Grand potential of free fermions on a three-dimensional net with coordination 5 and 7 at T = 1

The infinite net has sites A, B, C and D in each cell (r₁,r₂,r₃). The bonds are A–A(0,0,1), A–B, A–C(−1,0,0), A–D(0,−1,0), B–B(0,0,1), B–C, B–C(0,−1,0), B–D, B–D(1,−1,0), C–D, C–D(1,0,0), D–D(0,0,1) and their translates, where a bare letter means cell 0. Spinless fermions hop with the one-particle matrix h, whose elements are −1 on every bond, at zero chemical potential. With Boltzmann's constant 1, bound W = −T ln 2 − Ω, where Ω is the grand potential per site.

Bounds are rounded outwards (lower ones down, upper ones up), and the gaps between them come from the printed numbers. The factor by which the site weights grow is rounded up to a multiple of 1/2.

Over h's eigenvalues ε, Ω = ⟨ε⟩/2 − T⟨ln 2cosh(ε/2T)⟩. So W is the mean of g(x) = ln cosh((1/2)√x) over the spectrum of x = h². As a sum of T ln(1 + x/ν²) over Matsubara frequencies ν, g has derivatives of alternating sign. The absolute entries of h map the site weights (3, 4, 3, 4) to (17, 25, 19, 25), at most 13/2 times as much, so x ≤ 169/4.

Summing the squares in a row of hᵏ gives the diagonal of h²ᵏ.
At A, h²: 5×1² = 5; h⁴: 5² + 7×2² + 10×1² = 63; h⁶: 2×15² + 3×11² + 4×5² + 2×4² + 8×3² + 23×2² + 16×1² = 1125; h⁸: 63² + 4×43² + 2×42² + 36² + 2×27² + 2×25² + 4×21² + 2×19² + 4×9² + 3×8² + 12×7² + 20×6² + 10×5² + 17×4² + 30×3² + 7×2² + 22×1² = 24049.
At B and D, h²: 7×1² = 7; h⁴: 7² + 9×2² + 18×1² = 103; h⁶: 4×16² + 15² + 2×12² + 4×5² + 5×4² + 16×3² + 29×2² + 18×1² = 1995.
At C, h²: 5×1² = 5; h⁴: 5² + 3×2² + 22×1² = 59; h⁶: 4×12² + 11² + 2×5² + 9×4² + 4×3² + 27×2² + 30×1² = 1065; h⁸: 59² + 2×40² + 36² + 12×27² + 4×25² + 2×21² + 4×18² + 9×8² + 4×7² + 24×6² + 24×5² + 4² + 28×3² + 25×2² + 30×1² = 24037.

For k = 0, 1, …, the moments mₖ = ⟨xᵏ⟩ begin 1, 6, 82, 1545, 34674, 873521, 23910397, 695532487. The means of (169/4 − x)xᵏ begin 145/4, 343/2, 3839/2, 122409/4, 1182911/2, 51983461/4.

A Gauss, Radau or Lobatto rule replaces the spectrum by a few weighted nodes with the same moments up to order K, fixing none, one or both ends of x's range as nodes. The others are the roots of a polynomial that is orthogonal under the weight which vanishes at those ends. The rule integrates a Hermite interpolant of g, whose remainder has one sign, so rules with a node at 0 give lower bounds and the others upper bounds.
K = 1: Lobatto gives (145/169) g(0) + (24/169) g(169/4), so W ≥ 0.363.
   Gauss gives g(6), so W ≤ 0.615.
K = 2: Radau gives (23/41) g(0) + (18/41) g(41/3), so W ≥ 0.517.
   Radau gives 0.9662 g(686/145) + 0.03382 g(169/4) ≈ 0.485 + 0.087, so W ≤ 0.572.
K = 3: Lobatto gives 0.4953 g(0) + 0.4934 g(3839/343) + 0.01131 g(169/4) ≈ 0 + 0.500 + 0.029, so W ≥ 0.529.
   Gauss, from the roots of 46x² − 1053x + 2546, gives 0.8130 g(2.748) + 0.1870 g(20.14) ≈ 0.2521 + 0.2921, so W ≤ 0.545.
K = 4: Radau, from the roots of 2546x² − 81354x + 456243, gives 0.3877 g(0) + 0.52300 g(7.2556) + 0.089292 g(24.698) ≈ 0 + 0.37609 + 0.16060, so W ≥ 0.5366.
   Radau, from the roots of 642714x² − 12482197x + 25020890, gives 0.7567 g(2.270) + 0.238871 g(17.1513) + 0.004388 g(169/4) ≈ 0.19703 + 0.33283 + 0.01123, so W ≤ 0.5411.
K = 5: Lobatto, from the roots of x² − 27.301x + 127.13, gives 0.34364 g(0) + 0.52343 g(5.956) + 0.13078 g(21.345) + 0.0021547 g(169/4) ≈ 0 + 0.3196 + 0.2127 + 0.0055, so W ≥ 0.5378.
   Gauss, from the roots of 176891x³ − 7603814x² + 76371243x − 108011305, gives 0.66475 g(1.6863) + 0.295042 g(12.63) + 0.0402036 g(28.67) ≈ 0.1313 + 0.3281 + 0.0800, so W ≤ 0.5394.

Gaps are relative to the last row's midpoint, W ≈ 0.539, and some odd K are skipped.
K | W ≥ | W ≤ | gap/W
6 | 0.53851 | 0.53899 | 0.089%
7 | 0.53861 | 0.53878 | 0.032%
8 | 0.538684 | 0.538736 | 0.0096%
10 | 0.5387033 | 0.5387094 | 0.0011%
12 | 0.53870553 | 0.53870626 | 0.00014%
13 | 0.53870569 | 0.53870595 | 4.8×10⁻⁵%
These rules and 14 exact moments took 0.6 s. The high-temperature series begins 3/4 − 41/96 + 103/192 − 98243/107520 ≈ −0.05434, with growing terms from the second on. Over a range of T, K = 8 gives:
T | W ≥ | W ≤
4 | 0.181301 | 0.181302
2 | 0.333579 | 0.333581
1 | 0.538684 | 0.538736
1/2 | 0.7316 | 0.7345
1/4 | 0.858 | 0.877

The derivatives of ½√x tanh(√x/2T) and of √x alternate too. At K = 13, the first gives the energy −0.8445779 ≤ ⟨H − μN⟩ ≤ −0.8445744 per site, hence for the entropy s = (⟨H − μN⟩ − Ω)/T, 0.3872749 ≤ s ≤ 0.3872788. The second gives −1.037 ≤ Ω ≤ −1.011 at T = 0.